Relaxation rate of a facilitated spin chain with a softened constraint

In equilibrium the sites of an infinite chain independently hold 0 or 1, with probabilities 1/2 and 1/2. Site i is redrawn at rate 1 if at least one of the sets {i − 2, i + 2} and {i + 1, i + 2} holds only 1's, and at rate 1/10 otherwise. Bound the generator's gap Δ.

All bounds are rounded outwards (lower ones down, upper ones up). The percentage width comes from the printed bounds, as does the percentage after “at least”, which is rounded down.

Minus the generator is H = Σhᵢ, where hᵢ = g(1 − average over site i), and the rate g depends on the context, which is written with a dot for that site. Comparison with independent sites gives Δ ≥ 1/10.

On 2 free sites (in parentheses) between fixed ones, the nonzero blocks of H are
00(00,01,10,11)00 (and 5 more with this spectrum): [[2,−1,−1,0], [−1,2,0,−1], [−1,0,2,−1], [0,−1,−1,2]]/20, eigenvalues 0, 1/10 (×2), 1/5
00(00,01,10,11)10 (and 1 more with this spectrum): [[2,−1,−1,0], [−1,11,0,−10], [−1,0,2,−1], [0,−10,−1,11]]/20, characteristic polynomial x(10x − 1)(200x² − 240x + 31), eigenvalues 0, 1/10, (12 − √82)/20, (12 + √82)/20
00(00,01,10,11)11 (and 1 more with this spectrum): [[11,−10,−1,0], [−10,20,0,−10], [−1,0,11,−10], [0,−10,−10,20]]/20, characteristic polynomial x(x − 1)(20x² − 42x + 13), eigenvalues 0, (21 − √181)/20, 1, (21 + √181)/20
01(00,01,10,11)01 (and 3 more with this spectrum): [[11,−10,−1,0], [−10,11,0,−1], [−1,0,11,−10], [0,−1,−10,11]]/20, eigenvalues 0, 1/10, 1, 11/10
10(00,01,10,11)11 (and 1 more with this spectrum): [[2,−1,−1,0], [−1,2,0,−1], [−1,0,2,−1], [0,−1,−1,2]]/2, eigenvalues 0, 1 (×2), 2

On 3 free sites, the slowest blocks of H are
00(000,001,010,011,100,101,110,111)00 (and 1 more with this spectrum): [[3,−1,−1,0,−1,0,0,0], [−1,3,0,−1,0,−1,0,0], [−1,0,3,−1,0,0,−1,0], [0,−1,−1,12,0,0,0,−10], [−1,0,0,0,3,−1,−1,0], [0,−1,0,0,−1,3,0,−1], [0,0,−1,0,−1,0,3,−1], [0,0,0,−10,0,−1,−1,12]]/20, characteristic polynomial x(10x − 1)²(5x − 1)²(400x³ − 600x² + 188x − 15), eigenvalues 0, 1/10 (×2), 0.127, 1/5 (×2), 0.268, …
00(000,001,010,011,100,101,110,111)01 (and 1 more with this spectrum): [[3,−1,−1,0,−1,0,0,0], [−1,3,0,−1,0,−1,0,0], [−1,0,3,−1,0,0,−1,0], [0,−1,−1,12,0,0,0,−10], [−1,0,0,0,12,−10,−1,0], [0,−1,0,0,−10,12,0,−1], [0,0,−1,0,−1,0,12,−10], [0,0,0,−10,0,−1,−10,21]]/20, eigenvalues 0, 1/10, 0.124, 0.165, 0.235, …

Upper bounds. A test function Σₓe^(ikx)uₓ gives Δ ≤ f/S, its Dirichlet form over its variance, per site. Below, [w] is 1 where the string w occurs and 0 elsewhere. For u = [0000] at k = 0, f sums probability × rate × |change|² over one direction of each move that contributes: 000(1→0)000 1/128 × 1/20 × 16; 000(1→0)001 1/128 × 1/20 × 9; 000(1→0)01 1/64 × 1/20 × 4; 000(1→0)10 1/64 × 1/20 × 1; 000(1→0)11 1/64 × 1/2 × 1; 100(1→0)000 1/128 × 1/20 × 9; 100(1→0)001 1/128 × 1/20 × 4; 100(1→0)01 1/64 × 1/20 × 1; 10(1→0)000 1/64 × 1/20 × 4; 10(1→0)001 1/64 × 1/20 × 1; 1(1→0)000 1/32 × 1/20 × 1. S is the Fourier sum of the covariances at all distances. The best few distinct bounds from each length of string, with k the best multiple of π/2 or π/3 for each u:
u | mean | covariance at distance 0, 1, … | k | S | f | Δ ≤
[0] | 1/2 | 1/4 | 0 | 1/4 | 7/64 | 7/16
[00] | 1/4 | 3/16, 1/16 | 0 | 5/16 | 87/640 | 87/200
[01] | 1/4 | 3/16, −1/16 | π | 5/16 | 123/640 | 123/200
[000] | 1/8 | 7/64, 3/64, 1/64 | 0 | 15/64 | 1/16 | 4/15
[010] | 1/8 | 7/64, −1/64, 1/64 | π | 11/64 | 1/20 | 16/55
[0000] | 1/16 | 15/256, 7/256, 3/256, 1/256 | 0 | 37/256 | 21/640 | 42/185
[00000] | 1/32 | 31/1024, 15/1024, 7/1024, 3/1024, … | 0 | 83/1024 | 107/5120 | 107/415
[000000] | 1/64 | 63/4096, 31/4096, 15/4096, 7/4096, … | 0 | 177/4096 | 261/20480 | 87/295
Optimizing u on 2, 3, 7, 9 sites (2, 4, 64, 256 parameters, 0.4 s) gives Δ ≤ 0.411, 0.193, 0.1627, 0.1621 at k = 0, π, π, π.

Lower bounds. Let εₘ be the least nonzero level of m consecutive terms with the worst fixed boundary. Terms more than 2 apart commute, so their products are ≥ 0, and ‖h‖ ≤ 1. Squaring the block and adding its translates, as Knabe did, then gives Δ ≥ (mεₘ − 2²)/(m − 2), which no length below makes positive. More flexibly, a semidefinite program makes Σᵢⱼhᵢhⱼ/(m − |i − j|) − γΣhᵢ/m + Y⊗1 − 1⊗Y ≥ 0 on the block, where Y acts on the excited states of m − 1 terms, within each class of strings that they connect. Over all translates Y cancels and only distant products are missing, so H² ≥ γH and Δ ≥ γ.
m | largest matrix | εₘ ≥ | that boundary | unknowns in Y | γ | seconds
3 | 8 | 1/10 | 00…00 | 96 | fails (≈ −0.022) | 0.03
4 | 16 | 1/10 | 00…00 | 448 | 0.0798 | 0.1
5 | 32 | 1/10 | 00…00 | 1920 | 0.1557 | 2
6 | 64 | 1/10 | 00…00 | 7936 | 0.1603 | 65
7 | 128 | 0.099999 | 00…00 | – | not run | 0.2
8 | 256 | 0.099999 | 00…00 | – | not run | 0.8

What mattered at m = 5. Each version of that inequality is limited by a worst block state (uncertified), whose products at distance 0, 1, … add up to about the best γ, in units of its energy. With Y = 0 it has 3, 70, 13, 11, 3% of its energy on successive terms, whereas Y forces equal shares.
version | % of its energy in the leading contexts | products by distance | γ
Y = 0 | 00·11: 21, 01·11: 15, 00·00: 11, 01·00: 9, the rest: 44 | 0.5309, −0.1586, −0.3496, 0.0328, 0.0012 | 0.0567
no products beyond distance 2 | 01·00: 11, 00·00: 9, 11·10: 8, 01·10: 8, the rest: 64 | 0.3407, −0.0625, −0.1820 | 0.0962
full | 01·00: 20, 01·10: 15, 00·00: 14, 00·10: 11, the rest: 40 | 0.256, −0.056, −0.072, 0.019, 0.009 | 0.1557

So 0.1603 ≤ Δ ≤ 0.1621, a width of 1.1% of the upper bound. The level ε₈ ≤ 0.100001, with ≈0, ≈0, ≈0, ≈0, ≈0, ≈0, 50, 50% of its energy on successive terms (averaged over its degenerate states), lies at least 37% below Δ: the ends put it inside the bulk gap.